Bose–Hubbard model on the honeycomb bilayer at filling 3/2

Each site of the infinite honeycomb bilayer (one layer directly above the other) holds any number of bosons, n = b†b. A site has 3 in-plane bonds and 1 interlayer bond.
H = −Σ_in-plane K_ij − 2 Σ_interlayer K_ij + Σ u_i, with K_ij = b_i†b_j + h.c. and u = 6n(n − 1).
Bound e, the lowest energy per site at mean density ⟨n⟩ = 3/2.

Bounds and percentage ranges are rounded outwards (lower ends down, upper ends up). Gaps and other percentages come from the printed numbers.

Anderson's bound writes H as a sum of overlapping cluster Hamiltonians h, each at least its lowest level. A chemical potential handles the density: replacing u by v = u − 6n shifts e by −9. Each h conserves N = Σ n, so small N can be diagonalized (levels at or near the minimum are rounded down, to certified floors). For the tail of large N, h is bounded by a sum of one-site floors, since ±K_ij ≤ n_i + n_j.
An in-plane bond has h = −K₁₂ + 0.2(v₁ + v₂). On |2, 1⟩, |3, 0⟩ (symmetrized) it is [−3.2, −√3; −√3, 3.6]. For N = 0…4 the lowest levels are 0, −2.2, −3.532, −3.6158, −2.58. For whole n the floor is 1.2n² − 3.4n ≥ 3n − 8.4 on each end, so h ≥ 3N − 16.8, which is at least −1.8 from N = 5 on.
An interlayer bond has 2 times the h of an in-plane bond.
So e ≥ 9 + 3/2 × (−3.6158) + 1/2 × (−7.2316) ≥ −0.040.

For the star of bonds around a site, let h be 0.58u − 5.37n at the centre, plus the mean of 0.25u − 2.01n − 1.5K over its 3 in-plane neighbours, plus 0.17u − 1.41n − K for its interlayer neighbour. For N = 0…10 the lowest levels are 0, −5.748, −7.943, −9.377, −10.482, −11.333, −11.911, −12.1827, −12.174, −11.897, −11.34, and none is below −10.500 from there to N = 13. For whole n the floor is 3.48n² − 11.35n ≥ 2n − 12.78 on the centre, 0.5n² − 1.67n ≥ 2n − 6.68 on each of 3 tips and 1.02n² − 3.43n ≥ 2n − 7.11 on one tip, so h ≥ 2N − 39.93, which is at least −11.93 from N = 14 on. The stars add up to H with u replaced by u − 8.79n, so e ≥ 13.185 − 12.1827 ≥ 1.002.

Trial states bound e from above. The best Gutzwiller product of one-site states that was found has probabilities P(0), P(1), … ≈ 0.044, 0.478, 0.415, 0.060, 0.003, <0.001, … with |⟨b⟩| = 1.07. From its unrounded amplitudes, on-site energy 7.344 and hopping −5.772 give e ≤ 1.572. Products of clusters of 2 sites, holding all the interlayer bonds, give 1.460. Those of 4 sites, holding 1/3 of the in-plane bonds and all the interlayer bonds, give 1.423.

In the table, a cluster's bonds first have equal weights within a class, each with its share of its ends. Then each u, n and bond gets its own weight. The chemical potential is optimized for every entry. Sectors up to the listed N are certified one by one, on symmetric states, which hold the lowest level by Perron–Frobenius. Gaps from the reweighted bounds to 1.423 are relative to T = 5.84, the size of the hopping energy in the cluster product.
clusters | sites | N ≤ | states in the largest sector | e ≥ (equal) | e ≥ (reweighted) | gap | seconds
bonds | 2, 2 | 24 | 13 | −0.040 | −0.040 | 25% | 0.2
4-rings | 4 | 10 | 76 | 0.763 | 0.763 | 11% | 0.08
stars | 5 | 13 | 564 | 0.994 | 1.007 | 7.1% | 0.7
two 4-rings on one bond | 6 | 15 | 3936 | 0.990 | 1.027 | 6.8% | 1

Once averaged over the lattice's symmetries, a state has the same ⟨n⟩, ⟨u⟩ and ⟨K⟩ throughout each class, and reweighting exploits that. The optimum of the equally weighted two 4-rings on one bond has these uncertified averages:
part | averages | its best share of the class's u or K
α: 4 sites of degree 2 | ⟨n⟩ = 1.50, ⟨u⟩ = 7.04 | 0.32
β: 2 sites of degree 3 | ⟨n⟩ = 1.50, ⟨u⟩ = 7.17 | 0.68
4 in-plane bonds α–β | ⟨K⟩ = 2.44 | 1.00
2 interlayer bonds α–α | ⟨K⟩ = 2.48 | 0.20
1 interlayer bond β–β | ⟨K⟩ = 2.39 | 0.80
After reweighting, ⟨u⟩ = 7.11 on sites, ⟨K⟩ = 2.42 on in-plane bonds and ⟨K⟩ = 2.45 on interlayer bonds. Leaving the weights of n, of u or of the bonds unoptimized gives 1.000, 0.994 or 0.992. With all weights free, also making equivalent sites agree on every P(n) up to n = 5 adds nothing visible. At the reweighted optimum (1.027) the 6-site cluster has N = 9, and P(n) ≈ 0.038, 0.477, 0.433, 0.051, 0.001, <0.001, … on a site of degree 3, against 0.042, 0.478, 0.421, 0.057, 0.002, <0.001, … in the cluster product. Thus 1.027 ≤ e ≤ 1.423, and the Gutzwiller bound is too high by 2.5% to 9.4% of T.

With the hopping scaled by s, using reweighted two 4-rings on one bond:
s | e ≥ | Gutzwiller e ≤ | its largest |⟨b⟩|
1/4 | 5.055 | 5.236 | 0.85
1/2 | 3.863 | 4.201 | 0.96
3/4 | 2.503 | 2.959 | 1.03
5/4 | −0.530 | 0.085 | 1.11
3/2 | −2.147 | −1.475 | 1.13
2 | −5.500 | −4.739 | 1.16
As e is concave in s, the true hopping energy at s = 1 is at least (−5.5 − 1.423)/1 = −6.923 and at most (1.423 − 3.863)/0.5 = −4.88.